A sum of squares for three coupled anharmonic coordinates

(a) A particle in three dimensions has H = −∇² + V with V = 2x⁴ + x²y² + 9x²z² + z⁴ + x²/4 + y²/4 − yz/4 (ħ²/2m = 1). E₀ is its lowest energy. Enclose E₀ between a sum of squares and a Gaussian.
(b) As in (a), with V = 4x⁴ + x²y² + 9x²z² + z⁴ + x²/4 + y²/4 − yz/4.
(c) As in (a), with V = 9x⁴ + x²y² + 9x²z² + z⁴ + x²/4 + y²/4 − yz/4.

Bounds are rounded outwards (lower ones down, upper ones up). Gaps and percentages come from the rounded numbers as printed.

(a) For any real vector field W, H = ΣAᵢ†Aᵢ + U with Aᵢ = ∂ᵢ + Wᵢ and U = V + div W − |W|². So E₀ ≥ min U.

W = (2x/5, 2y/5, 2z/5) has div W = 6/5 and |W|² = 4x²/25 + 4y²/25 + 4z²/25, so
  U = 2x⁴ + x²y² + 9x²z² + z⁴ + 9x²/100 + 9y²/100 − yz/4 − 4z²/25 + 6/5
    = 2(x² + 9/400)² + (z² − 33/100)² + x²y² + 9x²z² + (9/100)(y − 25z/18)² + 47z²/144 + 87207/80000
and E₀ ≥ 87207/80000 > 1.09.

W = (5x/3, y/3, 4z/3) has div W = 10/3 and |W|² = 25x²/9 + y²/9 + 16z²/9, so
  U = 2x⁴ + x²y² + 9x²z² + z⁴ − 91x²/36 + 5y²/36 − yz/4 − 16z²/9 + 10/3
    = 2(x² + 5z²/8 − 91/144)² + (7/32)(z² − 5/6)² + x²y² + 13x²z²/2 + (5/36)(y − 9z/10)² + 13z²/240 + 193/81
and E₀ ≥ 193/81 > 2.38.

W = (31x/20, 9y/20 − 3z/40, 5z/4 − 3y/40) has div W = 13/4 and |W|² = 961x²/400 + 333y²/1600 − 51yz/200 + 2509z²/1600, so
  U = 2x⁴ + x²y² + 9x²z² + z⁴ − 861x²/400 + 67y²/1600 + yz/200 − 2509z²/1600 + 13/4
    = 2(x² + 27z²/40 − 35/64)² + (71/800)(z² − 613/568)² + x²y² + 63x²z²/10 + 7x²/200 + (67/1600)(y + 4z/67)² + 669z²/6700 + 72377/28400
and E₀ ≥ 72377/28400 > 2.54.

Upper bound. Let ψ² be Gaussian with covariance C = [[α, 0, 0], [0, β, κ], [0, κ, δ]] and mean 0, so that its kinetic energy is tr C⁻¹/4. Here ⟨V⟩ = 6α² + αβ + 9αδ + 3δ² + α/4 + β/4 − κ/4. With α = 1/5, β = 4/5, δ = 3/10 and κ = 1/50, E₀ ≤ (5/4 + 375/1198 + 500/599) + (6/25 + 4/25 + 27/50 + 27/100 + 1/20 + 1/5 − 1/200) < 3.86.

So 2.54 ≤ E₀ ≤ 3.86, a gap of 35% of the zero-point energy (3.78). Numerically (uncertified) E₀ ≈ 3.777. On the same scale the lower bounds 1.09, 2.38 and 2.54 miss it by 71%, 37% and 33%, and the upper by 2.2%.

(b) W = (2x/5, 2y/5, 2z/5) has div W = 6/5 and |W|² = 4x²/25 + 4y²/25 + 4z²/25, so
  U = 4x⁴ + x²y² + 9x²z² + z⁴ + 9x²/100 + 9y²/100 − yz/4 − 4z²/25 + 6/5
    = 4(x² + 3z²/8 − 91/800)² + (7/16)(z² − 51/140)² + x²y² + 6x²z² + x² + (9/100)(y − 25z/18)² + 47z²/144 + 76313/70000
and E₀ ≥ 76313/70000 > 1.09.

W = (2x, y/3, 4z/3) has div W = 11/3 and |W|² = 4x² + y²/9 + 16z²/9, so
  U = 4x⁴ + x²y² + 9x²z² + z⁴ − 15x²/4 + 5y²/36 − yz/4 − 16z²/9 + 11/3
    = 4(x² + 23z²/48 − 15/32)² + (47/576)(z² − 85/94)² + x²y² + 31x²z²/6 + (5/36)(y − 9z/10)² + 13z²/240 + 1151/423
and E₀ ≥ 1151/423 > 2.72.

W = (31x/16, 7y/16 − 3z/40, 21z/16 − 3y/40) has div W = 59/16 and |W|² = 961x²/256 + 1261y²/6400 − 21yz/80 + 11061z²/6400, so
  U = 4x⁴ + x²y² + 9x²z² + z⁴ − 897x²/256 + 339y²/6400 + yz/80 − 11061z²/6400 + 59/16
    = 4(x² + 11z²/24 − 897/2048)² + (23/144)(z² − 2439/5888)² + x²y² + 16x²z²/3 + (339/6400)(y + 40z/339)² + 157z²/16950 + 272521/94208
and E₀ ≥ 272521/94208 > 2.89.

Upper bound. Here ⟨V⟩ = 12α² + αβ + 9αδ + 3δ² + α/4 + β/4 − κ/4. With α = 1/5, β = 4/5, δ = 3/10 and κ = 3/100, E₀ ≤ (5/4 + 250/797 + 2000/2391) + (12/25 + 4/25 + 27/50 + 27/100 + 1/20 + 1/5 − 3/400) < 4.10.

So 2.89 ≤ E₀ ≤ 4.10, a gap of 30% of the zero-point energy (4.00). Numerically (uncertified) E₀ ≈ 4.001. On the same scale the lower bounds 1.09, 2.72 and 2.89 miss it by 73%, 32% and 28%, and the upper by 2.5%.

(c) W = (x/3, y/3, z/3) has div W = 1 and |W|² = x²/9 + y²/9 + z²/9, so
  U = 9x⁴ + x²y² + 9x²z² + z⁴ + 5x²/36 + 5y²/36 − yz/4 − z²/9 + 1
    = 9(x² + 2z²/9 − 67/648)² + (5/9)(z² − 113/180)² + x²y² + 5x²z² + 2x² + (5/36)(y − 9z/10)² + 71z²/80 + 5917/8640
and E₀ ≥ 5917/8640 > 0.68.

W = (12x/5, 2y/5, 6z/5) has div W = 4 and |W|² = 144x²/25 + 4y²/25 + 36z²/25, so
  U = 9x⁴ + x²y² + 9x²z² + z⁴ − 551x²/100 + 9y²/100 − yz/4 − 36z²/25 + 4
    = 9(x² + 11z²/36 − 551/1800)² + (23/144)(z² − 1/50)² + x²y² + 7x²z²/2 + (9/100)(y − 25z/18)² + 11z²/144 + 15783/5000
and E₀ ≥ 15783/5000 > 3.15.

Upper bound. Here ⟨V⟩ = 27α² + αβ + 9αδ + 3δ² + α/4 + β/4 − κ/4. With α = 3/20, β = 4/5, δ = 3/10 and κ = 3/100, E₀ ≤ (5/3 + 250/797 + 2000/2391) + (243/400 + 3/25 + 81/200 + 27/100 + 3/80 + 1/5 − 3/400) < 4.45.

So 3.15 ≤ E₀ ≤ 4.45, a gap of 30% of the zero-point energy (4.39). Numerically (uncertified) E₀ ≈ 4.389. On the same scale the lower bounds 0.68 and 3.15 miss it by 84% and 28%, and the upper by 1.4%.